Raising a lower bound a few Pauli strings at a time: one Ga–Si σ bond and one unpaired electron of the radical [SiH3][Ga][SiH3]

The radical GaH₆Si₂ (SMILES [SiH3][Ga][SiH3], with its heavy atoms numbered from the left). Bond lengths in Å: Si1–Ga 2.60. We keep 3 electrons in 3 localized ROHF/def2-SVP orbitals of the doublet, and freeze the other 62. Filled in the mean field: 1 = σ(Si1–Ga). Half filled: 2 = sp(Ga). Empty: 3 = σ*(Si1–Ga).

Let a_p and b_p remove an up and a down electron from orbital p, and E_pq = a_p†a_q + b_p†b_q. Then H = Σ h_pq E_pq + ½ Σ (pq|rs) (E_pq E_rs − δ_qr E_ps) is defined by these rounded integrals, with h_pq = h_qp and (pq|rs) = (qp|rs) = (rs|pq). Any others are set to zero. That can drop small repulsion integrals, apart from their mean field, which we add to h. With that and the rounding, this H is only a model of the active space. Energies are in millihartree.
h11 = −1150, h22 = −779, h33 = −640, h12 = −4, h13 = 35, h23 = 49
(11|11) = 423, (11|22) = 260, (11|33) = 345, (22|22) = 314, (22|33) = 251, (33|33) = 316
(12|12) = 32, (13|13) = 65, (23|23) = 27
(11|12) = −28, (11|13) = −2, (11|23) = −36, (22|12) = 32, (22|13) = −29, (22|23) = 16, (33|12) = −17, (33|23) = −19
(12|13) = −24, (12|23) = 10, (13|23) = −17

Number the spin orbitals so that c_p = a_p and c_(p+3) = b_p. The Jordan–Wigner transformation gives each a qubit, with c_j = Z_1⋯Z_(j−1)(X_j + iY_j)/2, so that its occupation is (1 − Z_j)/2. Then H is this sum:
−1511.75 + 191 Z1 + 70.25 Z2 − 34 Z3 + 191 Z4 + 70.25 Z5 − 34 Z6 − 5.25 Y1Y2 − 5.25 X1X2 + 11.75 Y2Y3 + 11.75 X2X3 − 5.25 Y4Y5 − 5.25 X4X5 + 11.75 Y5Y6 + 11.75 X5X6 + 57 Z1Z2 + 70 Z1Z3 + 105.75 Z1Z4 + 65 Z1Z5 + 86.25 Z1Z6 + 9.75 Y1Y3 + 9.75 X1X3 + 56 Z2Z3 + 65 Z2Z4 + 78.5 Z2Z5 + 62.75 Z2Z6 + 86.25 Z3Z4 + 62.75 Z3Z5 + 79 Z3Z6 + 57 Z4Z5 + 70 Z4Z6 + 9.75 Y4Y6 + 9.75 X4X6 + 56 Z5Z6 + 3 Z1Y2Y3 + 3 Z1X2X3 + 7 Z1Y4Y5 + 7 Z1X4X5 + 9 Z1Y5Y6 + 9 Z1X5X6 + 7 Y1Y2Z4 − 8 Y1Y2Z5 + 4.25 Y1Y2Z6 + 7 X1X2Z4 − 8 X1X2Z5 + 4.25 X1X2Z6 − 8 Z2Y4Y5 − 8 Z2X4X5 − 4 Z2Y5Y6 − 4 Z2X5X6 + 9 Y2Y3Z4 − 4 Y2Y3Z5 + 4.75 Y2Y3Z6 + 9 X2X3Z4 − 4 X2X3Z5 + 4.75 X2X3Z6 + 4.25 Z3Y4Y5 + 4.25 Z3X4X5 + 4.75 Z3Y5Y6 + 4.75 Z3X5X6 + 3 Z4Y5Y6 + 3 Z4X5X6 + 0.5 Z1Y4Z5Y6 + 0.5 Z1X4Z5X6 + 8 Y1Y2Y4Y5 + 8 Y1Y2X4X5 + 2.5 Y1Y2Y5Y6 + 2.5 Y1Y2X5X6 + 0.5 Y1Z2Y3Z4 + 7.25 Y1Z2Y3Z5 + 8 X1X2Y4Y5 + 8 X1X2X4X5 + 2.5 X1X2Y5Y6 + 2.5 X1X2X5X6 + 0.5 X1Z2X3Z4 + 7.25 X1Z2X3Z5 + 7.25 Z2Y4Z5Y6 + 7.25 Z2X4Z5X6 + 2.5 Y2Y3Y4Y5 + 2.5 Y2Y3X4X5 + 6.75 Y2Y3Y5Y6 + 6.75 Y2Y3X5X6 + 2.5 X2X3Y4Y5 + 2.5 X2X3X4X5 + 6.75 X2X3Y5Y6 + 6.75 X2X3X5X6 − 6 Y1Y2Y4Z5Y6 − 6 Y1Y2X4Z5X6 − 6 Y1Z2Y3Y4Y5 − 6 Y1Z2Y3X4X5 − 4.25 Y1Z2Y3Y5Y6 − 4.25 Y1Z2Y3X5X6 − 6 X1X2Y4Z5Y6 − 6 X1X2X4Z5X6 − 6 X1Z2X3Y4Y5 − 6 X1Z2X3X4X5 − 4.25 X1Z2X3Y5Y6 − 4.25 X1Z2X3X5X6 − 4.25 Y2Y3Y4Z5Y6 − 4.25 Y2Y3X4Z5X6 − 4.25 X2X3Y4Z5Y6 − 4.25 X2X3X4Z5X6 + 16.25 Y1Z2Y3Y4Z5Y6 + 16.25 Y1Z2Y3X4Z5X6 + 16.25 X1Z2X3Y4Z5Y6 + 16.25 X1Z2X3X4Z5X6

E₀ is the lowest energy of this finite-basis H for N↑ = 2 up and N↓ = 1 down electrons. ⟨H⟩ is linear in the moments, the expectation values of Pauli strings. As H is real, we can take the state to be real. Then strings with an odd number of Y's have moment zero, and so do those that change N↑ by an odd number. Minimizing ⟨H⟩ over all values of the moments that meet a chosen set of necessary conditions is a semidefinite program, and gives a lower bound (the moment or sum-of-squares hierarchy, or bootstrap).

The conditions that we impose are:
- Box bounds: every moment is within ±1.
- The square O†O has ⟨O†O⟩ ≥ 0 for every real combination O of the operators in a chosen basis, so that their moment matrix ⟨A†B⟩ is positive semidefinite. The basis can hold 1 and any string that is quadratic in the fermions: a single Z, or X or Y on each of two qubits with Z's between them, times i if it has one Y. The matrix has two blocks: mixed, for those that change N↑ by one, and same-spin, for the others. A moment enters the program when it first appears in H or in a condition, so a larger basis can bring new unknowns. So we test a candidate on the known part of its matrix, leaving out the operators whose products with it are new moments.
- Sum rules: ⟨(2N↑ − 4)P⟩ = ⟨(2N↓ − 2)P⟩ = 0 for every operator P that the basis can hold, where 2N↑ = 3 − Z1 − Z2 − Z3 and 2N↓ = 3 − Z4 − Z5 − Z6.

This H is small enough to diagonalize, so we do that first. To make a trial state, we take the main kets of the exact lowest state, and optimize and round their amplitudes. This trial state, which we don't normalize, gives an upper bound. Its kets give the qubits in order, with Z = 1 on 0 and Z = −1 on 1.
ψ = 200|110100⟩ + 15|011001⟩ − 7|011010⟩ − 5|101010⟩ + 5|101001⟩ − 2|011100⟩
Its energy is U ≈ −2174.436, and its correlation energy, counted from its first ket, is 6.4. By the gap we mean U minus the lower bound, and by a gain or loss a rise or fall of the lower bound. We also use E₀ to judge our progress and decide when to stop.

We start with these operators in the basis:
Block same-spin: all but iY1X2, iY1Z2X3, iX1Y2, iX1Z2Y3, iY2X3, iX2Y3, iY4X5, iY4Z5X6, iX4Y5, iX4Z5Y6, iY5X6 and iX5Y6
The bound is then −2245.9.

At each step we look for single operators or small groups that would rule out the current minimizer, and shortlist them, mainly by cheap estimates that use ψ. We try each candidate by solving again, and keep the one that raises the bound most per operator. Those that we show or work through are picked afterwards: the winner, and a sample that favours large gains and violations. Choices are made before rounding, and ties or very near ties are broken arbitrarily. Gains, losses and computed bounds follow from the rounded gaps, so a very small gain or loss shows as zero. Moments, matrix entries, weights and other diagnostics are each rounded from unrounded values, so they can disagree in the last digits, or show as zero when small. Numbers are computed in floating point unless they are called proved. Proved bounds are rounded outwards, and the windows between them come from the printed numbers, as do percentages. By the minimizer we mean the optimal moments, taken near their analytic centre if they aren't unique.

The dual solution is a certificate: it writes ⟨H⟩ as the bound plus nonnegative terms, such as weighted squares. A term's slack is its value in ψ, so the slacks add up to the gap and show where the bound, or ψ, falls short. In a tight certificate, an operator's square can therefore have a large weight only if the operator nearly annihilates ψ. A certificate's split into squares isn't unique, so squares that we quote in different places can come from different splits. If a square averages to −v at the minimizer, forcing it up to zero should raise the bound by about kv²/2, where k is its stiffness. A new operator often gains more than that, since it allows other squares too. One extra solve gives the stiffness of every square: 1/k = gᵀ(∇²Φ)⁻¹g, where g is the gradient of that average with respect to the independent moments, and Φ = −μ Σ log det is the interior-point solver's barrier, summed over the blocks and scalar inequalities, at the central path's point with μ = gap/200.

Step 1. The gap is 71.5. We try 23 candidates, and show 8.
Terms with most slack, taking at most one from each block: the square of Y1Z2Y3 + X1Z2X3 + 0.97 Y4Z5Y6 + 0.97 X4Z5X6 + … with weight 8.4 has 59.
The off-diagonal moments that lower the minimizer's energy most, relative to ψ, are ⟨Y1Z2Y3Y4Z5Y6⟩ = −0.99 (−0.15 in ψ; coefficient 16.25 in ⟨H⟩, counting every term with this moment), ⟨Y1Z2Y3X4Z5X6⟩ = −0.99 (−0.15 in ψ; coefficient 16.25 in ⟨H⟩) and ⟨X1Z2X3Y4Z5Y6⟩ = −0.99 (−0.15 in ψ; coefficient 16.25 in ⟨H⟩).
add | lowest eigenvector of the enlarged matrix | eigenvalue −v | eigenvector's square in ψ | k | kv²/2 | gain
iY1Z2X3 | 0.6 iY1Z2X3 − 0.5 X1Z2X3 − 0.5 Y1Z2Y3 − 0.3 Y4Z5Y6 + … | −0.68 | 0.44 | 450 | 104 | 48.4
iX1Z2Y3 | 0.6 iX1Z2Y3 + 0.5 Y1Z2Y3 + 0.5 X1Z2X3 + 0.3 Y4Z5Y6 + … | −0.68 | 0.44 | 450 | 104 | 48.4
iY2X3 | 0.6 iY2X3 − 0.5 Y2Y3 − 0.5 X2X3 − 0.3 Y4Y5 + … | −0.68 | 0.56 | 6.3 | 1.5 | 6.2
iX2Y3 | 0.6 iX2Y3 + 0.5 Y2Y3 + 0.5 X2X3 + 0.3 Y4Y5 + … | −0.68 | 0.56 | 6.3 | 1.5 | 6.2
iY1Z2Z3X4, X1Z2Z3X4, iX3Z4Z5Y6 | 0.7 iY1Z2Z3X4 − 0.5 X1Z2Z3X4 + 0.5 iX3Z4Z5Y6 | −0.41 | 0.19 | 470 | 40 | 28.9
Y1Z2Z3Y4, iX1Z2Z3Y4, iY3Z4Z5X6 | 0.7 iX1Z2Z3Y4 + 0.5 Y1Z2Z3Y4 + 0.5 iY3Z4Z5X6 | −0.41 | 0.19 | 470 | 40 | 28.9
iX1Z2Z3Y4, iY3Z4Z5X6, X3Z4Z5X6 | 0.7 iY3Z4Z5X6 + 0.5 X3Z4Z5X6 + 0.5 iX1Z2Z3Y4 | −0.40 | 0.20 | 420 | 34 | 19.2
X1Z2Z3Z4Z5X6, iX1Z2Z3Z4Z5Y6, Y3Y4 | 0.7 X1Z2Z3Z4Z5X6 + 0.5 iX1Z2Z3Z4Z5Y6 − 0.5 Y3Y4 | −0.41 | 0.19 | 470 | 40 | 28.6
We keep iY1Z2X3. To see why iY1Z2X3 and X1Z2X3 go together, note that iY1Z2X3|110100⟩ = X1Z2X3|110100⟩. So this ket of ψ is annihilated by iY1Z2X3 − X1Z2X3. Its square averages to 0.028 in ψ, against 1.0 for iY1Z2X3 alone. The new certificate has iY1Z2X3 in the square of iY1Z2X3 − 0.55 Y1Z2Y3 − 0.55 X1Z2X3 − 0.17 Y4Z5Y6 + …, with weight 85.

Step 2. The gap is 23.05. We try 23 candidates, and show 7.
Off the diagonal, the energy is lowered most by ⟨Y2Y3⟩ = −0.32 (0.00 in ψ; coefficient 11.75 in ⟨H⟩), ⟨X2X3⟩ = −0.32 (0.00 in ψ; coefficient 11.75 in ⟨H⟩), ⟨Y1Z2Y3Y4Z5Y6⟩ = −0.34 (−0.15 in ψ; coefficient 16.25 in ⟨H⟩) and ⟨Y1Z2Y3X4Z5X6⟩ = −0.34 (−0.15 in ψ; coefficient 16.25 in ⟨H⟩).
The minimizer has ⟨X2X3X4X5⟩ = −0.93 (−0.05 in ψ; coefficient 2.5 in ⟨H⟩) and ⟨Z5⟩ = 0.98. For O = X2Z3Z4X5 + 0.7 iX2Z3Z4Y5 − 0.7 Y3Y4,
⟨O†O⟩ = 1.98 − 1.4⟨Z5⟩ + 1.4⟨X2X3X4X5⟩ = 1.98 − 1.37 − 1.30 = −0.69, against 0.52 in ψ.
Adding X2Z3Z4X5, iX2Z3Z4Y5 and Y3Y4 would give the enlarged matrix the lowest eigenvalue −0.35, whose eigenvector's square has stiffness 38, which suggests a gain of 2.3. They gain 2.97.
Other candidates:
add | eigenvector | −v | in ψ | k | kv²/2 | gain
iY2X3 | 0.6 iY2X3 − 0.5 X2X3 − 0.4 Y2Y3 − 0.3 Y4Y5 + … | −0.64 | 0.52 | 18 | 3.7 | 9.84
iX2Y3 | 0.6 iX2Y3 + 0.5 Y2Y3 + 0.4 X2X3 + 0.3 Y4Y5 + … | −0.64 | 0.52 | 18 | 3.7 | 8.61
iX4Y5 | 0.6 iX4Y5 + 0.5 Y4Y5 + 0.5 X4X5 + 0.3 Y2Y3 + … | −0.62 | 0.51 | 15 | 2.9 | 7.57
iY2Z3Z4X5, Y2Z3Z4Y5, iX3Y4 | 0.7 iY2Z3Z4X5 − 0.5 Y2Z3Z4Y5 + 0.5 iX3Y4 | −0.34 | 0.24 | 38 | 2.2 | 2.97
X2Z3Z4X5, iX2Z3Z4Y5, iY3X4 | 0.7 iX2Z3Z4Y5 + 0.5 X2Z3Z4X5 + 0.5 iY3X4 | −0.35 | 0.24 | 38 | 2.3 | 2.97
X2Z3Z4X5, iY3X4, Y3Y4 | 0.7 Y3Y4 + 0.5 iY3X4 − 0.5 X2Z3Z4X5 | −0.34 | 0.25 | 38 | 2.2 | 2.94
We keep iY2X3. Note that iY2X3|110100⟩ = X2X3|110100⟩. So this ket of ψ is annihilated by iY2X3 − X2X3. Its square averages to 0.005 in ψ, against 1.0 for iY2X3 alone. The new certificate has iY2X3 in the square of Z1 + 0.99 Z4 + 0.94 iY1Z2X3 − 0.61 iY2X3 + …, with weight 19.

Step 3. The gap is 13.21. We try 23 candidates, and show 6.
Terms with most slack: the square of iY1Z2X3 + 0.73 Z1 + 0.62 Z3 − 0.57 Y1Z2Y3 + … with weight 46 has 6.1.
Off the diagonal, the energy is lowered most by ⟨Y1Z2Y3Y4Z5Y6⟩ = −0.43 (−0.15 in ψ; coefficient 16.25 in ⟨H⟩), ⟨Y1Z2Y3X4Z5X6⟩ = −0.43 (−0.15 in ψ; coefficient 16.25 in ⟨H⟩), ⟨Z1Y4Y5⟩ = −0.29 (0.00 in ψ; coefficient 7 in ⟨H⟩) and ⟨Z1X4X5⟩ = −0.29 (0.00 in ψ; coefficient 7 in ⟨H⟩).
The minimizer has ⟨Y1Z2Y3Y4Z5Y6⟩ = −0.43 (−0.15 in ψ; coefficient 16.25 in ⟨H⟩), ⟨X2X3Y4Z5Y6⟩ = 0.35 (0.05 in ψ; coefficient −4.25 in ⟨H⟩), ⟨Z6⟩ = 1.00 and ⟨Y1Y2Z3⟩ = −0.06. For O = Y4Z5Y6 − 0.9 iY4Z5X6 + 0.4 Y1Z2Y3 − 0.3 X2X3,
⟨O†O⟩ = 2.06 − 1.8⟨Z6⟩ + 0.8⟨Y1Z2Y3Y4Z5Y6⟩ − 0.6⟨X2X3Y4Z5Y6⟩ − 0.24⟨Y1Y2Z3⟩ = 2.06 − 1.80 − 0.34 − 0.21 + 0.01 = −0.28, against 0.13 in ψ.
Adding iY4Z5X6 would bring in the new moments ⟨Y1Z2X3Y4Z5X6⟩ and ⟨Y2X3Y4Z5X6⟩, and give eigenvalue −0.21 and stiffness 220, so we expect 4.9. It gains 8.51.
Other candidates:
add | eigenvector | −v | in ψ | k | kv²/2 | gain
iY4X5 | 0.6 iY4X5 + 0.4 Z2 − 0.4 Z1 − 0.4 Y4Y5 + … | −0.25 | 0.030 | 440 | 14 | 5.87
iX4Y5 | 0.6 iX4Y5 − 0.4 Z2 + 0.4 Z1 + 0.4 X4X5 + … | −0.25 | 0.030 | 440 | 14 | 5.87
iX4Z5Y6 | 0.7 iX4Z5Y6 + 0.4 X4Z5X6 + 0.4 Y4Z5Y6 + 0.4 Y1Z2Y3 + … | −0.21 | 0.062 | 220 | 4.9 | 8.51
iY1Z2Z3X4, X3Z4Z5X6, iX3Z4Z5Y6 | 0.7 iX3Z4Z5Y6 + 0.7 X3Z4Z5X6 + 0.3 iY1Z2Z3X4 | −0.086 | 0.033 | 790 | 2.9 | 5.36
X2Z3X4, iY3Z4Z5X6, Y3Z4Z5Y6 | 0.7 Y3Z4Z5Y6 − 0.7 iY3Z4Z5X6 + 0.2 X2Z3X4 | −0.061 | 0.053 | 760 | 1.4 | 1.89
We keep iY4Z5X6. Note that iY4Z5X6|110100⟩ = Y4Z5Y6|110100⟩. So this ket of ψ is annihilated by iY4Z5X6 − Y4Z5Y6. Its square averages to 0.025 in ψ, against 1.0 for iY4Z5X6 alone. The new certificate has iY4Z5X6 in the square of iY4Z5X6 − 0.71 Y4Z5Y6 − 0.31 X4Z5X6 − 0.16 Z4 + …, with weight 91.

Step 4. The gap is 4.70. We try 22 candidates, and show 10.
Terms with most slack: the square of Z1 + 0.78 Z3 + 0.52 Y1Y2 + 0.52 X1X2 + … with weight 50 has 3.4.
(a) The minimizer has ⟨Z1Y4Y5⟩ = −0.14 (0.00 in ψ; coefficient 7 in ⟨H⟩), ⟨Z2Y4Y5⟩ = 0.09 (0.00 in ψ; coefficient −8 in ⟨H⟩), ⟨Z5⟩ = 0.99 and ⟨Z1Z2⟩ = 0.94. For O = Y4Y5 − 0.9 iY4X5 + 0.8 Z1 − 0.8 Z2,
⟨O†O⟩ = 3.09 − 1.8⟨Z5⟩ + 1.6⟨Z1Y4Y5⟩ − 1.6⟨Z2Y4Y5⟩ − 1.28⟨Z1Z2⟩ = 3.09 − 1.78 − 0.22 − 0.14 − 1.20 = −0.25, against 0.040 in ψ.
Adding iY4X5 would bring in the new moments ⟨Y1Z2X3Y4X5⟩ and ⟨Y2X3Y4X5⟩, and give eigenvalue −0.18 and stiffness 200, so we expect 3.2. It gains 3.75.
(b) The minimizer has ⟨Y1Z2Y3Y5Y6⟩ = −0.25 (0.00 in ψ; coefficient −4.25 in ⟨H⟩) and ⟨Z5⟩ = 0.994. For O = X3Z4X5 + iX3Z4Y5 − 0.2 Y1Z2Z3Z4Z5Y6,
⟨O†O⟩ = 2.04 − 2⟨Z5⟩ + 0.4⟨Y1Z2Y3Y5Y6⟩ = 2.040 − 1.988 − 0.100 = −0.048, against 0.047 in ψ.
Adding Y1Z2Z3Z4Z5Y6, X3Z4X5 and iX3Z4Y5 would give eigenvalue −0.024 and stiffness 150, so we expect 0.04. They gain 0.05.
Gains from other candidates: iX1Y2 → 0.02; iX2Y3 → 0.04; iX4Y5 → 3.64; iX4Z5Y6 → 0.20; iX5Y6 → 0.17; iY1Z2Z3X4, X1Z2Z3Z4X5 and iX1Z2Z3Z4Y5 → 0.05; iY1Z2Z3Z4X5, Y1Z2Z3Z4Y5 and X1Z2Z3X4 → 0.05; iY1Z2Z3Z4X5, X1Z2Z3Z4X5 and iX3Z4Z5Y6 → 0.02.
We keep iY4X5. Note that iY4X5|110100⟩ = Y4Y5|110100⟩. So this ket of ψ is annihilated by iY4X5 − Y4Y5. Its square averages to 0.007 in ψ, against 1.0 for iY4X5 alone. The new certificate has iY4X5 in the square of iY4X5 − 0.74 Z1 − 0.66 iY4Z5X6 − 0.53 Y4Y5 + …, with weight 20.

Step 5. The gap is 0.945. We try 8 candidates, and show 7.
Terms with most slack: the square of Z4 + 0.91 Z1 − 0.63 iY4X5 + 1.09 + … with weight 17 has 0.69.
Off the diagonal, the energy is lowered most by ⟨Y1Z2Y3X4Z5X6⟩ = −0.174 (−0.149 in ψ; coefficient 16.25 in ⟨H⟩), ⟨X1Z2X3Y4Z5Y6⟩ = −0.167 (−0.149 in ψ; coefficient 16.25 in ⟨H⟩) and ⟨Y1Z2Y3Y4Z5Y6⟩ = −0.167 (−0.149 in ψ; coefficient 16.25 in ⟨H⟩).
The minimizer has ⟨Z2X5X6⟩ = 0.0113 (0.004 in ψ; coefficient −4 in ⟨H⟩), ⟨Z6⟩ = 0.984, ⟨Y5Y6⟩ = −0.0086 and ⟨Z2Z5⟩ = −0.9962. For O = Z2 + Z5 − 0.6 X5X6 − 0.6 iX5Y6,
⟨O†O⟩ = 2.72 + 2⟨Z2Z5⟩ − 1.2⟨Z2X5X6⟩ + 1.2⟨Y5Y6⟩ − 0.72⟨Z6⟩ = 2.7200 − 1.9924 − 0.0136 − 0.0103 − 0.7085 = −0.0048, against 0.0038 in ψ.
Adding iX5Y6 would bring in the new moments ⟨Y1Z2X3X5Y6⟩ and ⟨Y2X3X5Y6⟩, and give eigenvalue −0.0090 and stiffness 4.7, so we expect less than 0.001. It gains 0.000. The new minimizer satisfies this square mainly by moving ⟨Z2X5X6⟩ from 0.011 to 0.001.
Other candidates:
add | eigenvector | −v | in ψ | k | kv²/2 | gain
iY1X2 | 0.5 iY1X2 + 0.4 Y1Y2 − 0.3 X5X6 − 0.3 Y5Y6 + … | −0.0044 | 0.0011 | 56 | 0.001 | 0.001
iX1Y2 | 0.5 iX1Y2 − 0.4 X1X2 − 0.3 Y5Y6 − 0.3 X5X6 + … | −0.0094 | 0.010 | 6.6 | <0.001 | 0.000
iX1Z2Y3 | 0.6 iX1Z2Y3 + 0.5 Y1Z2Y3 + 0.3 Y5Y6 + 0.3 X5X6 + … | −0.0048 | 0.0061 | 1400 | 0.016 | 0.059
iX2Y3 | 0.6 Y2Y3 + 0.5 iX2Y3 + 0.3 Y5Y6 + 0.3 X5X6 + … | −0.0089 | 0.0059 | 720 | 0.029 | 0.066
iX4Y5 | 0.6 X4X5 + 0.5 iX4Y5 + 0.3 Y1Y2 + 0.3 X1X2 + … | −0.0094 | 0.0056 | 510 | 0.023 | 0.062
iX4Z5Y6 | 0.6 iX4Z5Y6 + 0.4 X4Z5X6 + 0.3 X4X5 + 0.3 Y1Z2Y3 + … | −0.0055 | 0.0051 | 910 | 0.014 | 0.058
We keep iX2Y3. Note that iX2Y3|110100⟩ = −Y2Y3|110100⟩. So this ket of ψ is annihilated by iX2Y3 + Y2Y3. Its square averages to 0.005 in ψ, against 1.0 for iX2Y3 alone. The new certificate has iX2Y3 in the square of iX2Y3 + 0.99 Y2Y3 + 0.72 iY2X3 − 0.71 X2X3 + …, with weight 44.

Step 6. The gap is 0.879. We try 8 candidates, and show 6.
add | eigenvector | −v | in ψ | k | kv²/2 | gain
iY1X2 | 0.6 iY1X2 + 0.5 Y1Y2 + 0.3 Z2 + 0.2 Z5 + … | −0.0052 | 0.0021 | 5.3 | <0.001 | 0.001
iX1Z2Y3 | 0.7 Y1Z2Y3 + 0.5 iX1Z2Y3 + 0.2 X4Z5X6 + 0.1 Z5 + … | −0.00087 | 0.0031 | 24000 | 0.009 | 0.022
iX4Y5 | 0.6 X4X5 + 0.5 iX4Y5 + 0.3 Y1Y2 + 0.3 X1X2 + … | −0.0066 | 0.010 | 930 | 0.020 | 0.054
iX4Y5, iY5X6, iX5Y6 | 0.4 X5X6 − 0.4 X4X5 + 0.4 iX5Y6 − 0.3 Y1Y2 + … | −0.012 | 0.011 | 5.8 | <0.001 | 0.095
iX4Z5Y6 | 0.6 iX4Z5Y6 + 0.3 X4Z5X6 + 0.3 X4X5 + 0.3 Y1Z2Y3 + … | −0.0036 | 0.0091 | 3100 | 0.020 | 0.044
iX5Y6 | 0.6 iX5Y6 − 0.4 Z5 + 0.3 X5X6 − 0.3 Y1Y2 + … | −0.0075 | 0.010 | 7.1 | <0.001 | 0.001
We keep iX4Y5.

Step 7. The gap is 0.825. We try 6 candidates, and show 4.
Gains from some candidates: iY1X2 → 0.000; iX1Y2 → 0.000; iX1Z2Y3 → 0.015; iX5Y6 → 0.000.
A larger group can help where its members can't. So when progress is slow, we may also add many of a block's operators at once, and repeatedly drop those that the certificate needs least. Of the groups along the way that are small enough for one step (never over 14) and keep over 15% of the gain that the pruning starts with, we take the one that gains most per operator. Blocks that lack fewer than four operators are left out. A dash means that the operators added gain too little to be worth pruning, or that pruning left no such group.
block | missing operators | gain from all | group left by pruning | its gain | per operator
same-spin | 6 | 0.090 | iY1X2, iX1Y2, iX1Z2Y3, iX4Z5Y6, iY5X6, iX5Y6 | 0.090 | 0.015
mixed | 36 | 0.772 | iY1Z2Z3X4, Y1Z2Z3Y4, iX1Z2Z3Y4, X3Z4Z5X6 | 0.449 | 0.112
We keep iY1Z2Z3X4, Y1Z2Z3Y4, iX1Z2Z3Y4 and X3Z4Z5X6.

Step 8. The gap is 0.376. We try 30 candidates, and show 8.
Terms with most slack: the square of Y1Z2Z3Y4 + 0.58 iX1Z2Z3Y4 + 0.41 iY1Z2Z3X4 − 0.15 X3Z4Z5X6 with weight 26 has 0.15; the square of iY4Z5X6 + 0.75 Z3 − 0.68 iY4X5 − 0.68 Y4Z5Y6 + … with weight 28 has 0.11.
Off the diagonal, the energy is lowered most by ⟨Y1Y2Z4⟩ = −0.022 (0.005 in ψ; coefficient 7 in ⟨H⟩), ⟨Y4Y6⟩ = −0.021 (−0.001 in ψ; coefficient 9.75 in ⟨H⟩) and ⟨X4X6⟩ = −0.021 (−0.001 in ψ; coefficient 9.75 in ⟨H⟩).
add | eigenvector | −v | in ψ | k | kv²/2 | gain
iY1X2 | 0.6 iY1X2 + 0.5 Y1Y2 − 0.3 Z1 − 0.3 Z6 + … | −0.0082 | 0.0024 | 5.1 | <0.001 | 0.001
iX4Z5Y6 | 0.7 X4Z5X6 + 0.5 iX4Z5Y6 + 0.3 Y1Z2Y3 − 0.2 X1Z2X3 + … | −0.00059 | 0.0010 | 37000 | 0.006 | 0.010
iY5X6 | 0.5 iY5X6 + 0.4 Z5 + 0.4 Z2 − 0.3 Z6 + … | −0.0024 | 0.00037 | 63 | <0.001 | 0.001
X1Z2Z3X4, Y3Z4Y5, iY3Z4Z5X6 | 0.5 iX1Z2Z3Y4 + 0.5 iY1Z2Z3X4 + 0.5 Y1Z2Z3Y4 − 0.5 X1Z2Z3X4 + … | −0.017 | 0.0002 | 2100 | 0.30 | 0.226
iY2Z3X4, X2Z3X4, X3Z4X5 | 0.6 Y1Z2Z3Y4 + 0.5 X2Z3X4 − 0.5 iY2Z3X4 + 0.4 iX1Z2Z3Y4 + … | −0.021 | 0.0006 | 25 | 0.006 | 0.226
iY3Z4X5 | 0.8 Y1Z2Z3Y4 + 0.5 iX1Z2Z3Y4 + 0.3 iY1Z2Z3X4 − 0.07 iY3Z4X5 + … | −0.0046 | 0.0010 | 23000 | 0.24 | 0.190
iY3Z4Z5X6, Y3Z4Z5Y6 | 0.8 iY3Z4Z5X6 − 0.5 Y3Z4Z5Y6 + 0.3 X3Z4Z5X6 + 0.07 iX1Z2Z3Y4 + … | −0.0017 | 0.0023 | 3000 | 0.004 | 0.005
X3Z4X5 | 0.8 Y1Z2Z3Y4 + 0.5 iX1Z2Z3Y4 + 0.3 iY1Z2Z3X4 + 0.07 X3Z4X5 + … | −0.0047 | 0.00087 | 23000 | 0.25 | 0.195
We keep X3Z4X5.

Step 9. The gap is 0.181. We try 25 candidates, and show 10.
Terms with most slack: the square of iY4Z5X6 − 0.73 Y4Z5Y6 + 0.51 Z3 − 0.49 iY4X5 + … with weight 35 has 0.081; the square of Y1Z2Z3Y4 + 0.73 iX1Z2Z3Y4 + 0.26 iY1Z2Z3X4 − 0.15 X3Z4Z5X6 + … with weight 44 has 0.026.
add | eigenvector | −v | in ψ | k | kv²/2 | gain
iY1X2 | 0.5 iY1X2 + 0.5 Y1Y2 − 0.4 Z1 − 0.3 Z6 + … | −0.0044 | 0.0014 | 14 | <0.001 | 0.001
iX4Z5Y6 | 0.7 X4Z5X6 + 0.6 iX4Z5Y6 − 0.2 X4X5 + 0.2 iY4X5 + … | −0.00039 | 0.0011 | 50000 | 0.004 | 0.006
iY5X6 | 0.5 iY5X6 + 0.4 Z5 − 0.4 Z6 − 0.3 Z1 + … | −0.0021 | 0.00030 | 32 | <0.001 | 0.001
X1Z2Z3X4, iY2Z3X4, X2Z3X4 | 0.5 X2Z3X4 − 0.5 iY2Z3X4 + 0.4 X1Z2Z3X4 + 0.4 Y1Z2Z3Y4 + … | −0.0041 | 0.0011 | 760 | 0.006 | 0.031
Y2Z3Y4 | 0.8 Y1Z2Z3Y4 + 0.6 iX1Z2Z3Y4 + 0.2 iY1Z2Z3X4 − 0.006 Y2Z3Y4 + … | −0.000035 | 0.00035 | 6000000 | 0.004 | 0.003
Y2Z3Y4, iX2Z3Y4 | 0.6 Y2Z3Y4 + 0.6 iX2Z3Y4 − 0.4 iY1Z2Z3X4 − 0.3 Y1Z2Z3Y4 + … | −0.0042 | 0.0010 | 10 | <0.001 | 0.003
iX3Y4 | 0.8 Y1Z2Z3Y4 + 0.6 iX1Z2Z3Y4 + 0.2 iY1Z2Z3X4 + 0.017 iX3Y4 + … | −0.00029 | 0.00021 | 640000 | 0.027 | 0.021
iY3X4 | 0.8 Y1Z2Z3Y4 + 0.6 iX1Z2Z3Y4 + 0.2 iY1Z2Z3X4 − 0.017 iY3X4 + … | −0.00028 | 0.00021 | 640000 | 0.025 | 0.021
Y3Y4 | 0.8 Y1Z2Z3Y4 + 0.6 iX1Z2Z3Y4 + 0.2 iY1Z2Z3X4 + 0.017 Y3Y4 + … | −0.00027 | 0.00019 | 660000 | 0.024 | 0.020
X3X4 | 0.8 Y1Z2Z3Y4 + 0.6 iX1Z2Z3Y4 + 0.2 iY1Z2Z3X4 + 0.017 X3X4 + … | −0.00028 | 0.00019 | 510000 | 0.020 | 0.019
We keep iX3Y4.

Step 10. The gap is 0.160. We try 22 candidates, and show 8.
add | eigenvector | −v | in ψ | k | kv²/2 | gain
iY1X2 | 0.5 iY1X2 + 0.5 Y1Y2 − 0.4 Z1 − 0.3 Z6 + … | −0.0040 | 0.0013 | 22 | <0.001 | 0.001
iX1Y2 | 0.5 iX1Y2 − 0.5 X1X2 + 0.4 Z1 + 0.3 Z6 + … | −0.0041 | 0.0012 | 9.0 | <0.001 | 0.001
iX4Z5Y6 | 0.7 X4Z5X6 + 0.5 iX4Z5Y6 + 0.3 X1Z2X3 − 0.2 Y1Z2Y3 + … | −0.00048 | 0.00037 | 54000 | 0.006 | 0.012
iY2Z3X4, Y2Z3Y4, iX2Z3Y4 | 0.6 Y2Z3Y4 + 0.5 iX2Z3Y4 − 0.4 Y1Z2Z3Y4 − 0.4 iY1Z2Z3X4 + … | −0.0043 | 0.00015 | 26 | <0.001 | 0.042
iY2Z3X4, X2Z3X4 | 0.5 Y1Z2Z3Y4 + 0.5 X2Z3X4 − 0.5 iY2Z3X4 + 0.5 iX1Z2Z3Y4 + … | −0.010 | <0.0001 | 630 | 0.032 | 0.033
iY2Z3X4, iY3Z4Z5X6, Y3Z4Z5Y6 | 0.8 iY3Z4Z5X6 − 0.6 Y3Z4Z5Y6 + 0.2 X3Z4Z5X6 + 0.08 iX1Z2Z3Y4 + … | −0.00082 | 0.00058 | 5300 | 0.002 | 0.012
iY2Z3X4, iY3Z4Z5X6, iX3Z4Z5Y6 | 0.8 X3Z4Z5X6 + 0.6 iX3Z4Z5Y6 + 0.2 iY3Z4Z5X6 + 0.2 iY1Z2Z3X4 + … | −0.00081 | 0.00050 | 6000 | 0.002 | 0.011
Y2Z3Y4, iX2Z3Y4 | 0.6 Y2Z3Y4 + 0.6 iX2Z3Y4 − 0.4 iY1Z2Z3X4 − 0.3 Y1Z2Z3Y4 + … | −0.0034 | 0.00094 | 13 | <0.001 | 0.004
We keep iY2Z3X4 and X2Z3X4.

Step 11. The gap is 0.127. We try 23 candidates, and show 9.
Terms with most slack: the square of iY4Z5X6 − 0.8 Y4Z5Y6 − 0.46 iY4X5 + 0.35 Y4Y5 + … with weight 54 has 0.064.
add | eigenvector | −v | in ψ | k | kv²/2 | gain
iY1X2 | 0.5 iY1X2 + 0.4 Y1Y2 + 0.4 Z2 − 0.3 Z4 + … | −0.0022 | 0.00030 | 83 | <0.001 | 0.002
iX1Y2 | 0.5 iX1Y2 + 0.4 Z1 + 0.4 Z6 − 0.3 Z2 + … | −0.0015 | 0.00030 | 44 | <0.001 | 0.000
iX4Z5Y6 | 0.7 X4Z5X6 + 0.5 iX4Z5Y6 + 0.2 X1Z2X3 + 0.2 Z4 + … | −0.00045 | 0.00054 | 55000 | 0.006 | 0.013
iY5X6 | 0.5 iY5X6 − 0.4 Z6 + 0.3 Z5 − 0.3 Z1 + … | −0.0026 | 0.00069 | 23 | <0.001 | 0.000
Y2Z3Y4 | 0.7 Y1Z2Z3Y4 − 0.5 X2Z3X4 + 0.4 iY1Z2Z3X4 − 0.2 Y2Z3Y4 + … | −0.00062 | 0.00017 | 18000 | 0.003 | 0.007
iY2Z3Z4Z5X6, X2Z3Z4Z5X6 | 0.5 Y1Z2Z3Y4 + 0.5 iX1Z2Z3Y4 + 0.4 iY2Z3X4 − 0.4 X2Z3X4 + … | −0.00026 | 0.00040 | 24000 | 0.001 | 0.001
iY2Z3Z4Z5X6, X2Z3Z4Z5X6, Y3Z4Y5 | 0.6 Y1Z2Z3Y4 + 0.6 iX1Z2Z3Y4 − 0.3 iY2Z3Z4Z5X6 + 0.3 X2Z3Z4Z5X6 + … | −0.00062 | 0.00038 | 8100 | 0.002 | 0.002
iX2Z3Y4 | 0.8 Y1Z2Z3Y4 + 0.4 iY1Z2Z3X4 + 0.4 iX1Z2Z3Y4 + 0.2 iX2Z3Y4 + … | −0.00057 | 0.00017 | 15000 | 0.002 | 0.010
iY3Z4Z5X6, Y3Z4Z5Y6, iX3Z4Z5Y6 | 0.5 Y3Z4Z5Y6 − 0.5 iY3Z4Z5X6 + 0.5 X3Z4Z5X6 + 0.5 iX3Z4Z5Y6 + … | −0.00075 | 0.00043 | 1500 | <0.001 | 0.006
We keep iX4Z5Y6.

Step 12. The gap is 0.114. We try 24 candidates, and show 9.
add | eigenvector | −v | in ψ | k | kv²/2 | gain
iY1X2 | 0.5 iY1X2 + 0.4 Z2 + 0.3 Y1Y2 + 0.3 Z5 + … | −0.0019 | 0.00017 | 120 | <0.001 | 0.001
iX1Z2Y3 | 0.6 Y1Z2Y3 + 0.5 iX1Z2Y3 − 0.3 Z6 − 0.2 Y5Y6 + … | −0.00017 | 0.00033 | 42000 | 0.001 | 0.001
iX5Y6 | 0.5 iX5Y6 − 0.4 Z5 + 0.4 Z6 + 0.3 Z1 + … | −0.0016 | 0.00037 | 54 | <0.001 | 0.000
X1Z2Z3X4, iY3Z4X5, Y3Z4Z5Y6 | 0.5 X1Z2Z3X4 − 0.5 iX1Z2Z3Y4 − 0.5 Y1Z2Z3Y4 − 0.5 iY1Z2Z3X4 + … | −0.00079 | 0.000009 | 25000 | 0.008 | 0.010
X1Z2Z3X4, Y3Z4Y5 | 0.7 X2Z3X4 − 0.7 iY2Z3X4 − 0.2 iY1Z2Z3X4 − 0.1 Y1Z2Z3Y4 + … | −0.000042 | 0.000088 | 540000 | <0.001 | 0.000
X1Z2Z3X4, Y3Z4Z5Y6 | 0.6 iY2Z3X4 − 0.6 X2Z3X4 + 0.3 iY1Z2Z3X4 + 0.3 Y1Z2Z3Y4 + … | −0.00019 | 0.00012 | 230000 | 0.004 | 0.005
Y2Z3Y4 | 0.6 Y1Z2Z3Y4 − 0.5 X2Z3X4 + 0.3 iY1Z2Z3X4 − 0.2 Y2Z3Y4 + … | −0.00038 | 0.00014 | 23000 | 0.002 | 0.005
iX2Z3Y4 | 0.8 Y1Z2Z3Y4 + 0.4 iX1Z2Z3Y4 + 0.4 iY1Z2Z3X4 + 0.2 iX2Z3Y4 + … | −0.00036 | 0.00013 | 17000 | 0.001 | 0.006
iY3Z4Z5X6, Y3Z4Z5Y6, iX3Z4Z5Y6 | 0.5 Y3Z4Z5Y6 + 0.5 X3Z4Z5X6 − 0.5 iY3Z4Z5X6 + 0.5 iX3Z4Z5Y6 + … | −0.00052 | 0.00041 | 1600 | <0.001 | 0.004
We keep iX2Z3Y4. The new certificate has iX2Z3Y4 in the square of Y1Z2Z3Y4 + 0.76 iX1Z2Z3Y4 − 0.47 iY2Z3X4 + 0.09 iX2Z3Y4 + …, with weight 46.

Step 13. The gap is 0.108. We try 33 candidates, and show 4.
Gains from some candidates: iX1Y2 → 0.002; iX1Z2Y3 → 0.002; Y2Z3Y4 → 0.002; iY3Z4Z5X6 and Y3Z4Z5Y6 → 0.003.
We again try pruning whole blocks.
block | missing operators | gain from all | group left by pruning | its gain | per operator
same-spin | 5 | 0.049 | iY1X2, iX1Y2, iX1Z2Y3, iY5X6, iX5Y6 | 0.049 | 0.010
mixed | 27 | 0.055 | iY1Z2Z3Z4X5, Y1Z2Z3Z4Y5, iY1Z2Z3Z4Z5X6, Y1Z2Z3Z4Z5Y6, X1Z2Z3Z4X5, X1Z2Z3Z4Z5X6, iX1Z2Z3Z4Z5Y6, Y2Z3Y4, iY2Z3Z4Z5X6, Y2Z3Z4Z5Y6, X2Z3Z4Z5X6, iX2Z3Z4Z5Y6 | 0.048 | 0.0040
We keep iY1X2, iX1Y2, iX1Z2Y3, iY5X6 and iX5Y6.

With 21 operators added, the bound is −2174.495 and the gap is 0.059. We stop here, because little is left to gain in this way.

Putting every allowed operator into the basis would leave a gap of 0.053.

A cheaper search takes the candidate with the highest score per operator at each step, without trying the others. Let −v be the lowest eigenvalue that the candidate's block would have at the minimizer, and s the average in ψ of that eigenvector's square. From the same start, each score picks up to 14 operators, and stops sooner if it finds no candidate that fits. These are its picks, and the gap after each:
By the violation v: iY2X3 → 65.3; iX1Z2Y3 → 14.44; iY4Z5X6 → 4.85; iX4Y5 → 1.221; iY4X5 → 0.948; iX2Y3 → 0.825; iY1X2 → 0.825; iX1Y2 → 0.785; iY5X6 → 0.785; iX5Y6 → 0.746; iY1Z2X3 → 0.737; iX4Z5Y6 → 0.735.
By the relative violation v/(v + s): iY1Z2X3 → 23.05; iY4X5 → 15.48; iY2X3 → 7.34; iY5X6 → 7.34; iY4Z5X6 → 0.944; iY1X2 → 0.942; iX5Y6 → 0.898; iX2Y3 → 0.842; iX1Y2 → 0.802; iX4Y5 → 0.746; iX4Z5Y6 → 0.739; iX1Z2Y3 → 0.735.
By their product v²/(v + s): iY1Z2X3 → 23.05; iX2Y3 → 14.44; iY4X5 → 8.41; iY5X6 → 8.41; iY4Z5X6 → 1.006; iX5Y6 → 0.966; iY2X3 → 0.842; iY1X2 → 0.842; iX1Y2 → 0.802; iX4Y5 → 0.746; iX4Z5Y6 → 0.739; iX1Z2Y3 → 0.735.
By the estimate kv²/2, capped at gap × v/(v + s): iY1Z2X3 → 23.05; iX2Y3 → 14.44; iY4X5 → 8.41; iY4Z5X6 → 1.007; iY2X3 → 0.879; iX4Y5 → 0.825; iX4Z5Y6 → 0.811; iX1Z2Y3 → 0.802; iY5X6 → 0.801; iX5Y6 → 0.766; iY1X2 → 0.765; iX1Y2 → 0.735.
The search above, which also added many operators at once and pruned them, left 0.127 after 14 operators.

The sum-of-squares certificate for the conditions that we chose, rounded to rational numbers and verified in exact arithmetic, proves E₀ ≥ −2174.496. These are some of its main squares:
weight | operator | slack
635 | Y1Y2 + iX1Y2 + iY1X2 − 0.99 X1X2 + … | 0.0001
140 | iX2Y3 + Y2Y3 − 0.83 X2X3 + 0.83 iY2X3 + … | 0.0004
111 | X4X5 + iX4Y5 + 0.8 iY4X5 − 0.8 Y4Y5 + … | 0.004
87 | X4Z5X6 + 0.99 iX4Z5Y6 + 0.18 Y1Z2Y3 + 0.11 iX1Z2Y3 + … | 0.036
84 | Y1Z2Z3Y4 + 0.83 iX1Z2Z3Y4 + 0.15 iY1Z2Z3X4 − 0.15 X3Z4Z5X6 + … | 0.003

With the trial state, we have proved −2174.496 ≤ E₀ ≤ −2174.436, a window of 0.060, or 0.94% of ψ's correlation energy. Our earlier diagonalization gave E₀ ≈ −2174.489, so the lower bound is off by 0.007 and the upper by 0.053.